Mean inverse distances in the exact ground state of masses 4/3, 1 and ∞ and charges −3/2, −1 and 10

In the 3D continuum (ħ = 1), three particles with masses 4/3, 1 and ∞ and charges −3/2, −1 and 10 have
H = 3p₁²/8 + p₂²/2 + 3/(2r₁₂) − 15/r₁₃ − 10/r₂₃.
E is the bottom of the spectrum, with particle 3 fixed. Bound ⟨1/r₁₂⟩ and ⟨1/r₂₃⟩ in the ground state.

Final and intermediate bounds are rounded outwards (lower ones down, upper ones up), with their coefficients rounded in the safe direction and ⟨r₁₂⟩ up. Percentages come from the printed numbers.

1. A trial state. Any state's mean energy bounds E from above. Put r₁₂ = x + y, r₁₃ = x + z, r₂₃ = y + z, with volume r₁₂r₁₃r₂₃ dx dy dz. For the weight exp(−αx − βy − γz), let Π = αβγ. In units of 1/Π³, the overlap (the integral of 1) is 2(α + β + γ)(αβ + αγ + βγ) − 4Π, and the integral of 1/r₁₂ is 2α²β² + (α + β + γ)Π. By parts, ψ = e^(−F) has ⟨p²⟩ = ⟨∇²F⟩/2. Take ψ = exp(−9r₁₃/2 − 2r₂₃).
ψ² has (α, β, γ) = (9, 4, 13), Π = 468 and overlap 2·26·205 − 4·468 = 8788. 1/r₁₂ gives 2·36² + 12168 = 14760, 1/r₁₃ gives 2·117² + 12168 = 39546 and 1/r₂₃ gives 2·52² + 12168 = 17576.
Then p₁² gives (9/2)·39546 = 177957 and p₂² gives 2·17576 = 35152. The kinetic energy is (3/8)·177957 + (1/2)·35152 = 674479/8 and the net attraction is −(3/2)·14760 + 15·39546 + 10·17576 = 746810.
Multiplying the exponents by λ gives ⟨H⟩ ≤ 9.59375λ² − 84.9806λ. At λ ≈ 4.429, E ≤ −84.9806²/(4·9.59375) ≤ −188.18. That's below the threshold −150, so a ground state exists.

2. Bazley's bound. Without 3/(2r₁₂) the ground state is exp(−20r₁₃ − 10r₂₃), at −150 − 50 = −200, and the next level is 75/2 higher. The bare ground state has ⟨r₁₂⟩ = 3/40 + 3/20 − (3·20² + 7·20·10 + 3·10²)/(2·30³) = 37/216, so by Cauchy–Schwarz 3/(2r₁₂) is at least (3/2)/(37/216) times its projector. That lifts this one state and leaves the next level where it is.
E ≥ −200 + min((3/2)/(37/216), 75/2) = −7076/37 ≥ −191.25.

3. Varying the repulsion. The ground state is a trial state for H + s/r₁₂, so a lower bound L on that gives s⟨1/r₁₂⟩ ≥ L + 188.18.
s = −1.5: L = −200, so ⟨1/r₁₂⟩ ≤ 7.88.
s = −0.75: L = −200 + min((3/4)/0.1713, 75/2) ≥ −195.63, so ⟨1/r₁₂⟩ ≤ 9.94.
s = 2.5: L = −200 + min(4/0.1713, 75/2) ≥ −176.65, so ⟨1/r₁₂⟩ ≥ 4.61.
s = 4.9: L = −200 + min(6.4/0.1713, 75/2) ≥ −162.64, so ⟨1/r₁₂⟩ ≥ 5.21.
s = 8.1: L = −200 + min(9.6/0.1713, 75/2) = −162.5, so ⟨1/r₁₂⟩ ≥ 3.17.

4. Varying particle 2's attraction. The same works for H + s/r₂₃. For 1s exponents a and b, ⟨r₁₂⟩ = 3/(2a) + 3/(2b) − (3a² + 7ab + 3b²)/(2(a + b)³).
s = −5: the exponent becomes 15 and ⟨r₁₂⟩ ≤ 0.1287; L = −150 − 15²/2 + min((3/2)/0.1287, 84.375) ≥ −250.85, so ⟨1/r₂₃⟩ ≤ 12.6.
s = −2: the exponent becomes 12 and ⟨r₁₂⟩ ≤ 0.1495; L = −150 − 12²/2 + min((3/2)/0.1495, 54) ≥ −211.97, so ⟨1/r₂₃⟩ ≤ 11.9.
s = 2: the exponent becomes 8 and ⟨r₁₂⟩ ≤ 0.2053; L = −150 − 8²/2 + min((3/2)/0.2053, 24) ≥ −174.70, so ⟨1/r₂₃⟩ ≥ 6.74.
s = 5: the exponent becomes 5 and ⟨r₁₂⟩ ≤ 0.3118; L = −150 − 5²/2 + min((3/2)/0.3118, 9.375) ≥ −157.69, so ⟨1/r₂₃⟩ ≥ 6.09.

5. The virial theorem. The kinetic energy is T = −E ≥ 188.18, and dilating the bare bound −200 limits the attraction to 2√(200T). The repulsion is the attraction less 2T, and that limit falls for T > 50, so ⟨1/r₁₂⟩ ≤ 2(√(200·188.18) − 188.18)/(3/2) = 7.76.

Result: 5.21 ≤ ⟨1/r₁₂⟩ ≤ 7.76 and 6.74 ≤ ⟨1/r₂₃⟩ ≤ 11.9. The trial state has 7.44 and 8.86, and the widths are 34.3% and 58.2% of those, against 1.6% for the energy. A large basis gives 7.43 and 9.07 (uncertified).

Second case. Three particles with masses 4/3, 1 and ∞ and charges −2, −1 and 10 have
H = 3p₁²/8 + p₂²/2 + 2/r₁₂ − 20/r₁₃ − 10/r₂₃.

1. A trial state. Take ψ = exp(−3r₁₃/2 − r₂₃/2).
ψ² has (α, β, γ) = (3, 1, 4), Π = 12 and overlap 2·8·19 − 4·12 = 256. 1/r₁₂ gives 2·3² + 96 = 114, 1/r₁₃ gives 2·12² + 96 = 384 and 1/r₂₃ gives 2·4² + 96 = 128.
Then p₁² gives (3/2)·384 = 576 and p₂² gives (1/2)·128 = 64. The kinetic energy is (3/8)·576 + (1/2)·64 = 248 and the net attraction is −2·114 + 20·384 + 10·128 = 8732.
Multiplying the exponents by λ gives ⟨H⟩ ≤ 0.96875λ² − 34.1093λ. At λ ≈ 17.60, E ≤ −34.1093²/(4·0.96875) ≤ −300.24. That's below the threshold −800/3, so a ground state exists.

2. Bazley's bound. Without 2/r₁₂ the ground state is exp(−80r₁₃/3 − 10r₂₃), at −800/3 − 50 = −950/3, and the next level is 75/2 higher. The bare ground state has ⟨r₁₂⟩ = 3/(160/3) + 3/20 − (3·(80/3)² + 7·(80/3)·10 + 3·10²)/(2·(110/3)³) ≤ 0.1627, so by Cauchy–Schwarz 2/r₁₂ is at least 2/0.1627 times its projector.
E ≥ −950/3 + min(2/0.1627, 75/2) ≥ −304.38.

3. Varying the repulsion. The ground state is a trial state for H + s/r₁₂, so a lower bound L on that gives s⟨1/r₁₂⟩ ≥ L + 300.24.
s = −2: L = −950/3 ≥ −316.67, so ⟨1/r₁₂⟩ ≤ 8.22.
s = −1: L = −950/3 + min(1/0.1627, 75/2) ≥ −310.53, so ⟨1/r₁₂⟩ ≤ 10.3.
s = 2: L = −950/3 + min(4/0.1627, 75/2) ≥ −292.09, so ⟨1/r₁₂⟩ ≥ 4.07.
s = 4.1: L = −950/3 + min(6.1/0.1627, 75/2) ≥ −279.18, so ⟨1/r₁₂⟩ ≥ 5.13.
s = 7.1: L = −950/3 + min(9.1/0.1627, 75/2) ≥ −279.17, so ⟨1/r₁₂⟩ ≥ 2.96.

4. Varying particle 2's attraction. The same works for H + s/r₂₃.
s = −6: the exponent becomes 16 and ⟨r₁₂⟩ ≤ 0.1121; L = −800/3 − 16²/2 + min(2/0.1121, 96) ≥ −376.83, so ⟨1/r₂₃⟩ ≤ 12.8.
s = −3: the exponent becomes 13 and ⟨r₁₂⟩ ≤ 0.1311; L = −800/3 − 13²/2 + min(2/0.1311, 63.375) ≥ −335.92, so ⟨1/r₂₃⟩ ≤ 11.9.
s = 3: the exponent becomes 7 and ⟨r₁₂⟩ ≤ 0.2236; L = −800/3 − 7²/2 + min(2/0.2236, 18.375) ≥ −282.23, so ⟨1/r₂₃⟩ ≥ 6.00.
s = 6: the exponent becomes 4 and ⟨r₁₂⟩ ≤ 0.3805; L = −800/3 − 4²/2 + min(2/0.3805, 6) ≥ −269.42, so ⟨1/r₂₃⟩ ≥ 5.13.

5. The virial theorem. The kinetic energy is T = −E ≥ 300.24, and dilating the bare bound −950/3 limits the attraction to 2√((950/3)T). The repulsion is the attraction less 2T, and that limit falls for T > 475/6, so ⟨1/r₁₂⟩ ≤ 2(√((950/3)·300.24) − 300.24)/2 ≤ 8.11.

Result: 5.13 ≤ ⟨1/r₁₂⟩ ≤ 8.11 and 6.00 ≤ ⟨1/r₂₃⟩ ≤ 11.9. The trial state has 7.84 and 8.80, and the widths are 38.0% and 67.0% of those, against 1.4% for the energy. A large basis gives 7.52 and 8.52 (uncertified).